A correlation in the three-level solid-on-solid model on the medial martini lattice

The infinite medial martini lattice has sites A to F in each cell (x,y). The bonds are A–B, A–C, A–E(1,−1), A–F(0,−1), B–C, B–D, B–E, C–D, C–F, D–E, D–F, E–F(−1,0) and their translates, where a bare letter means cell 0. Each site has a height h = 0 to 2, with steps gᵢⱼ = |hᵢ − hⱼ|, and eᵢ is 1 at either wall (h = 0 or 2) and 0 between them. The Boltzmann weight has a factor (2/3)^gᵢⱼ for each bond and (1/2)^eᵢ for each site. Bound ⟨gᵢⱼ⟩ on sites C and D, averaged over the lattice's symmetries, in any periodic Gibbs state.

Bounds are rounded outwards (lower ones down, upper ones up), and the gaps between them come from the printed numbers.

Averaging over lattice symmetries and reflecting the heights keeps a state Gibbs. In a Gibbs state any finite set of free sites has Boltzmann probabilities given its boundary (the Dobrushin–Lanford–Ruelle equations), but the boundary's distribution is unknown. So any quantity's average lies between its least and greatest conditional mean, and terms that average to zero by symmetry may be added to it first. The tables give these conditional means, with one boundary state for each distinct row of means, and in each ⟨X⟩ is the wanted average.

Let site 0 = B be free, with the boundary 1 = A, 2 = C, 3 = D, 4 = E. Take X = (g₀₂ + g₀₃)/2, Y = e₀, V = (e₂ + e₃)/2 and W = g₂₃. By symmetry ⟨Y⟩ = ⟨V⟩ and ⟨X⟩ = ⟨W⟩.
boundary | odds 0:1:2 | X | Y | V | W | X + (1/2)(Y − V) + (1/3)(X − W) | X + (11/14)(Y − V) + (1/10)(X − W)
0000 | 6561:2592:256 | 32/97 | 0.7245 | 1 | 0 | 0.3021 | 0.146
0001 | 729:648:64 | 0.5385 | 0.5503 | 1 | 0 | 0.493 | 0.239
0002 | 81:72:16 | 8/13 | 97/169 | 1 | 0 | 0.607 | 0.342
0010 | 729:648:64 | 0.5444 | 0.5503 | 1/2 | 1 | 0.418 | 0.538
0011 | 81:162:16 | 291/518 | 97/259 | 1/2 | 1 | 0.353 | 0.419
0012 | 9:18:4 | 39/62 | 13/31 | 1/2 | 1 | 0.465 | 0.529
0020 | 81:72:16 | 1 | 97/169 | 1 | 2 | 0.454 | 0.565
0021 | 9:18:4 | 1 | 13/31 | 1 | 2 | 0.376 | 0.444
0022 | 1:2:1 | 1 | 1/2 | 1 | 2 | 0.417 | 0.507
0110 | 81:162:16 | 97/259 | 97/259 | 0 | 0 | 0.687 | 0.706
0111 | 18:81:8 | 26/107 | 26/107 | 0 | 0 | 0.445 | 0.458
0112 | 2:9:2 | 4/13 | 4/13 | 0 | 0 | 0.564 | 0.580
0120 | 9:18:4 | 49/62 | 13/31 | 1/2 | 1 | 0.680 | 0.706
0121 | 2:9:2 | 17/26 | 4/13 | 1/2 | 1 | 0.442 | 0.468
0220 | 1:2:1 | 1 | 1/2 | 1 | 0 | 1.083 | 99/140
0221 | 4:18:9 | 26/31 | 13/31 | 1 | 0 | 0.828 | 0.466
1001 | 81:162:16 | 194/259 | 97/259 | 1 | 0 | 0.686 | 0.332
1011 | 18:81:8 | 123/214 | 26/107 | 1/2 | 1 | 0.305 | 0.330
1021 | 2:9:2 | 1 | 4/13 | 1 | 2 | 0.321 | 0.356
1111 | 8:81:8 | 16/97 | 16/97 | 0 | 0 | 0.3024 | 0.311
X + (1/2)(Y − V) + (1/3)(X − W) is least at 0000, so ⟨X⟩ ≥ 0.3021. X + (11/14)(Y − V) + (1/10)(X − W) is greatest at 0220, so ⟨X⟩ ≤ 99/140.

Let sites 0 = B and 1 = C be free, with the boundary 2 = A, 3 = D, 4 = E, 5 = F. Take X = g₀₁, Y = (g₀₃ + g₁₃)/2, V = (g₂₄ + g₂₅)/2 and W = g₄₅. By symmetry ⟨X⟩ = ⟨Y⟩ and ⟨V⟩ = ⟨W⟩.
boundary | X | Y | V | W | X + (1/6)(X − Y) + (1/9)(V − W) | X + (10/51)(X − Y) + (1/84)(V − W)
0000 | 0.442 | 0.411 | 0 | 0 | 0.447 | 0.448
0001 | 0.502 | 0.542 | 1/2 | 1 | 0.440 | 0.488
0002 | 0.558 | 0.590 | 1 | 2 | 0.442 | 0.540
0011 | 0.484 | 0.673 | 1 | 0 | 0.564 | 0.459
0012 | 112/211 | 0.724 | 3/2 | 1 | 0.554 | 0.499
0022 | 272/481 | 376/481 | 2 | 0 | 0.752 | 0.546903
0100 | 0.484 | 0.445 | 0 | 0 | 0.491 | 0.492
0101 | 0.4695 | 0.3549 | 1/2 | 1 | 0.433 | 0.486
0102 | 0.529 | 0.385 | 1 | 2 | 0.442 | 0.545
0111 | 266/663 | 121/442 | 1 | 0 | 0.534 | 0.438
0112 | 331/728 | 4/13 | 3/2 | 1 | 0.535 | 0.489
0122 | 88/179 | 62/179 | 2 | 0 | 0.738 | 0.544
0200 | 272/481 | 586/481 | 0 | 0 | 0.457 | 0.437
0201 | 482/871 | 961/871 | 1/2 | 1 | 0.406 | 0.440
0202 | 0.6299 | 1 | 1 | 2 | 0.457 | 0.545
0211 | 88/179 | 1 | 1 | 0 | 0.518 | 0.404
0212 | 482/871 | 781/871 | 3/2 | 1 | 0.552 | 0.492
1001 | 0.4695 | 0.7833 | 1/2 | 1 | 0.362 | 0.402
1002 | 0.5289 | 0.8379 | 1 | 2 | 0.366 | 0.456
1011 | 266/663 | 0.883 | 0 | 0 | 0.321 | 0.307
1012 | 331/728 | 683/728 | 1/2 | 1 | 0.319 | 0.354
1101 | 0.35887 | 0.22342 | 1/2 | 1 | 0.326 | 0.379
1102 | 0.422 | 0.266 | 1 | 2 | 0.337 | 0.441
1111 | 0.2976 | 0.1789 | 0 | 0 | 0.3174 | 0.321
X + (1/6)(X − Y) + (1/9)(V − W) is least at 1111, so ⟨X⟩ ≥ 0.3174. X + (10/51)(X − Y) + (1/84)(V − W) is greatest at 0022, so ⟨X⟩ ≤ 0.5470.

Using every such identity gives a linear program for the boundary states' probabilities. Each row below adds one set of free sites, which replaces any that it contains. Gaps are relative to |⟨gᵢⱼ⟩ − 8/9|, the distance from random states, which is 0.510 at the last row's midpoint.
region added | unknowns | ⟨gᵢⱼ⟩ ≥ | ⟨gᵢⱼ⟩ ≤ | gap | time
each single site | 50 | 0.318 | 0.411 | 18% | 0.01 s
B, C | 53 | 0.367 | 0.385 | 3.5% | 0.01 s
E(1,−1), A | 98 | 0.371 | 0.384 | 2.5% | 0.02 s
A, B | 220 | 0.3775 | 0.3806 | 0.61% | 0.06 s
B, C, D | 198 | 0.3775 | 0.3806 | 0.61% | 0.03 s
A, B, C | 146 | 0.3784 | 0.3800 | 0.31% | 0.02 s
A, B, C, D | 95 | 0.3785 | 0.3800 | 0.29% | 0.02 s
A, B, C, D, E | 140 | 0.37920 | 0.37954 | 0.067% | 0.07 s
A, B, C, D, E, F | 146 | 0.37928 | 0.37949 | 0.041% | 0.3 s

In row 7, the range is [0.3386, 0.5049] from one region and its own symmetries alone, [0.3749, 0.3836] with identities between single sites and [0.3783, 0.3800] with those between pairs. The largest shifts, in total variation, that each neighbour alone can cause in a site's distribution sum to as much as 4×155/676 ≈ 0.917, so Dobrushin's criterion proves the Gibbs state unique. With the weight (2/3)^(gᵢⱼ) changed to w^(gᵢⱼ), row 7 gives [0.0289, 0.0316] at w = 1/3, [0.1517, 0.1575] at w = 1/2, [0.5521, 0.5531] at w = 4/5 and [0.6351, 0.6355] at w = 7/8.